Order of two Bloch levels at Z in a tetragonal lattice with space group P4̄

A particle in the infinite continuum has H = −∇² + V, with

V = 0.6 C₁ + 0.6 C₂ + 0.4 C₃
C₁ = cos x cos z + cos y cos z
C₂ = cos x sin z − cos y sin z
C₃ = cos(2x + y) + cos(x − 2y)

The coordinates are the phases bᵢ·r of the cell's reciprocal basis, so ∇² = ∂x² + ∂y² + 0.75∂z², with energies in units of ħ²b₁²/2m. Reciprocal vectors G = (h, j, l) have integer entries, and |G|² = h² + j² + 0.75l².

At Bloch vector k = (0, 0, 1/2), sector A is even under (x, y, z) → (−y, x, −z). Sector B is odd under (−y, x, −z). Bound their lowest levels, E_A and E_B, and Δ = E_B − E_A.

Bounds are rounded outwards (lower ones down, upper ones up). Percentages and bounds on Δ come from the printed numbers.

Term by term V ≥ −(0.6×2 + 0.6×2 + 0.4×2) = −3.2, and subdividing the cell proves V ≥ v = −2.01.

Sector A has symmetrized waves of kinetic energy 0.1875, 1.1875, 1.1875, …, of which 15 are needed.

function | kinetic energy t | mean square
f₁ = cos(z/2) | 0.1875 | 1/2
f₂ = cos x cos(z/2) + cos y cos(z/2) | 1.1875 | 1/2
f₃ = cos x sin(z/2) − cos y sin(z/2) | 1.1875 | 1/2
f₄ = cos(3z/2) | 1.6875 | 1/2
f₅ = cos x cos y cos(z/2) | 2.1875 | 1/8
f₆ = cos x cos(3z/2) + cos y cos(3z/2) | 2.6875 | 1/2
f₇ = cos x sin(3z/2) − cos y sin(3z/2) | 2.6875 | 1/2
f₈ = cos x cos y cos(3z/2) | 3.6875 | 1/8
f₉ = cos 2x cos(z/2) + cos 2y cos(z/2) | 4.1875 | 1/2
f₁₀ = cos 2x sin(z/2) − cos 2y sin(z/2) | 4.1875 | 1/2
f₁₁ = cos(2x + y) cos(z/2) + cos(x − 2y) cos(z/2) | 5.1875 | 1/2
f₁₂ = cos 2x cos(3z/2) + cos 2y cos(3z/2) | 5.6875 | 1/2
f₁₃ = cos 2x sin(3z/2) − cos 2y sin(3z/2) | 5.6875 | 1/2
f₁₄ = cos 2x cos 2y cos(z/2) | 8.1875 | 1/8
f₁₅ = cos(3x + y) cos(z/2) + cos(x − 3y) cos(z/2) | 10.1875 | 1/2

C₁f₁ = (1/2) f₂ + (1/2) f₆
C₂f₁ = (1/2) f₃ + (1/2) f₇
C₃f₁ = f₁₁
Vf₁ = 0.3 f₂ + 0.3 f₃ + 0.3 f₆ + 0.3 f₇ + 0.4 f₁₁
C₁f₂ = (1/2) f₁ + (1/2) f₄ + f₅ + f₈ + (1/4) f₉ + (1/4) f₁₂
C₂f₂ = (1/4) f₁₀ + (1/4) f₁₃
C₃f₂ = f₅ + (1/2) f₉ + f₁₄ + (1/2) f₁₅
Vf₂ = 0.3 f₁ + 0.3 f₄ + f₅ + 0.6 f₈ + 0.35 f₉ + 0.15 f₁₀ + 0.15 f₁₂ + 0.15 f₁₃ + 0.4 f₁₄ + 0.2 f₁₅

So f₁ has energy θ = 0.1875, and squared couplings (after normalization) w₂ = 0.3² = 0.09, w₃ = 0.3² = 0.09, w₆ = 0.3² = 0.09, w₇ = 0.3² = 0.09 and w₁₁ = 0.4² = 0.16. Orthogonal to f₁ and f₂, H ≥ t + v ≥ 1.1875 − 2.01 = −0.8225. So E = −0.93 is a lower bound if the Schur complement of H − E on f₁ and f₂ is nonnegative. Each other function lowers that by at most the product of its couplings over t + v − E, which leaves 1/2 × [[a, b], [b, c]], with
a = 1.1175 − 0.09/0.1075 − 0.18/1.6075 − 0.16/4.1075 ≥ 0.129
c = 2.1175 − 0.09/0.6075 − 0.25/1.1075 − 0.09/2.6075 − 0.145/3.1075 − 0.045/4.6075 − 0.04/7.1075 − 0.04/9.1075 ≥ 1.642
b = 0.3
As a > 0 and ac ≥ b², E_A ≥ −0.93. From above, f₁ + u f₂ has energy (0.1875 + 0.6 u + 1.1875 u²)/(1 + u²), and u = −0.28 gives E_A ≤ 0.11.

Sector B starts at t = 0.1875, 1.1875, 1.1875, …, of which 16 are needed.

function | t | mean square
g₁ = sin(z/2) | 0.1875 | 1/2
g₂ = cos x cos(z/2) − cos y cos(z/2) | 1.1875 | 1/2
g₃ = cos x sin(z/2) + cos y sin(z/2) | 1.1875 | 1/2
g₄ = sin(3z/2) | 1.6875 | 1/2
g₅ = sin x sin y cos(z/2) | 2.1875 | 1/8
g₆ = cos x cos y sin(z/2) | 2.1875 | 1/8
g₇ = cos x cos(3z/2) − cos y cos(3z/2) | 2.6875 | 1/2
g₈ = cos x sin(3z/2) + cos y sin(3z/2) | 2.6875 | 1/2
g₉ = cos x cos y sin(3z/2) | 3.6875 | 1/8
g₁₀ = cos 2x cos(z/2) − cos 2y cos(z/2) | 4.1875 | 1/2
g₁₁ = cos 2x sin(z/2) + cos 2y sin(z/2) | 4.1875 | 1/2
g₁₂ = cos(2x + y) sin(z/2) + cos(x − 2y) sin(z/2) | 5.1875 | 1/2
g₁₃ = cos 2x cos(3z/2) − cos 2y cos(3z/2) | 5.6875 | 1/2
g₁₄ = cos 2x sin(3z/2) + cos 2y sin(3z/2) | 5.6875 | 1/2
g₁₅ = sin 2x sin 2y cos(z/2) | 8.1875 | 1/8
g₁₆ = cos(3x + y) cos(z/2) − cos(x − 3y) cos(z/2) | 10.1875 | 1/2

C₁g₁ = −(1/2) g₃ + (1/2) g₈
C₂g₁ = (1/2) g₂ − (1/2) g₇
C₃g₁ = g₁₂
Vg₁ = 0.3 g₂ − 0.3 g₃ − 0.3 g₇ + 0.3 g₈ + 0.4 g₁₂
C₁g₂ = (1/4) g₁₀ + (1/4) g₁₃
C₂g₂ = (1/2) g₁ + (1/2) g₄ − g₆ − g₉ + (1/4) g₁₁ + (1/4) g₁₄
C₃g₂ = −g₅ − (1/2) g₁₀ + g₁₅ + (1/2) g₁₆
Vg₂ = 0.3 g₁ + 0.3 g₄ − 0.4 g₅ − 0.6 g₆ − 0.6 g₉ − 0.05 g₁₀ + 0.15 g₁₁ + 0.15 g₁₃ + 0.15 g₁₄ + 0.4 g₁₅ + 0.2 g₁₆

Here θ = 0.1875, and w₂ = 0.3² = 0.09, w₃ = 0.3² = 0.09, w₇ = 0.3² = 0.09, w₈ = 0.3² = 0.09 and w₁₂ = 0.4² = 0.16. Keeping g₁ and g₂, with E = −0.93 below 1.1875 − 2.01:
a = 1.1175 − 0.09/0.1075 − 0.18/1.6075 − 0.16/4.1075 ≥ 0.129
c = 2.1175 − 0.09/0.6075 − 0.13/1.1075 − 0.09/2.6075 − 0.025/3.1075 − 0.045/4.6075 − 0.04/7.1075 − 0.04/9.1075 ≥ 1.789
b = 0.3
As a > 0 and ac ≥ b², E_B ≥ −0.93. From above, g₁ + u g₂ has energy (0.1875 + 0.6 u + 1.1875 u²)/(1 + u²), and u = −0.28 gives E_B ≤ 0.11.

So far −1.04 ≤ Δ ≤ 1.04, which leaves the order open. Now let P project on a sector's n functions of least kinetic energy, listed above or not. Ritz's upper bound ignores the rest. Schur's lower bound keeps the couplings to them, but lowers V to −2.01 among them. Aronszajn's lowers W = V + 2.01 ≥ 0 to WP(PWP)⁻¹PW, and also bounds the second level, which Temple's inequality needs.

sector | n | Ritz (upper) | Schur | Aronszajn | Temple | (upper − best lower)/splitting | time
A | 1 | 0.19 | −1.00 | −0.91 | no bound | 1.1×10⁴% | 5 ms
A | 3 | 0.04 | −0.49 | −0.36 | no bound | 4157% | 5 ms
A | 8 | −0.029 | −0.105 | −0.098 | −0.350 | 717% | 4 ms
A | 21 | −0.0727 | −0.0767 | −0.0766 | −0.1085 | 41% | 7 ms
A | 48 | −0.07557 | −0.07586 | −0.07586 | −0.07962 | 3.0% | 12 ms
A | 109 | −0.075804 | −0.075819 | −0.075819 | −0.076152 | 0.16% | 35 ms
A | 241 | −0.07581711 | −0.07581712 | −0.07581712 | −0.07581731 | 0.00010% | 0.1 s
B | 1 | 0.19 | −1.00 | −0.91 | no bound | 1.1×10⁴% | 5 ms
B | 3 | 0.04 | −0.45 | −0.36 | no bound | 4157% | 5 ms
B | 8 | −0.029 | −0.090 | −0.087 | −0.251 | 603% | 5 ms
B | 21 | −0.0634 | −0.0671 | −0.0669 | −0.0901 | 36% | 7 ms
B | 48 | −0.06598 | −0.06624 | −0.06624 | −0.06885 | 2.7% | 12 ms
B | 109 | −0.066184 | −0.066198 | −0.066197 | −0.066440 | 0.14% | 34 ms
B | 241 | −0.06619588 | −0.06619589 | −0.06619589 | −0.06619600 | 0.00010% | 0.1 s

Hence 0.00962122 ≤ Δ ≤ 0.00962124, and A is lower. Among all the levels at this k (uncertified), E_A is band 1 and E_B is band 2.

First-order perturbation theory gives Δ = 0, missing the splitting. Second order gives 0.1875 − 0.18/1 − 0.18/2.5 − 0.16/5 ≈ −0.0965 for A, which is provably too low, by about 215% of |Δ|. For B it gives 0.1875 − 0.18/1 − 0.18/2.5 − 0.16/5 ≈ −0.0965, which is provably too low, by about 315% of |Δ|.

Against E_A ≈ −0.0758, at n = 8 the Ritz value, −0.0290, is 0.0468 too high and the Schur bound, −0.1046, is 0.0288 too low. The omitted part of the state has mean kinetic energy 4.8 and mean potential −0.4 (uncertified), where the bound assumes −2.01. Giving every omitted function the least of their kinetic energies, 3.6875, makes the Schur bound −0.1507, which multiplies its error by 2.6. Using the floor −3.2 instead makes the Schur bound −0.1789, which multiplies its error by 3.6.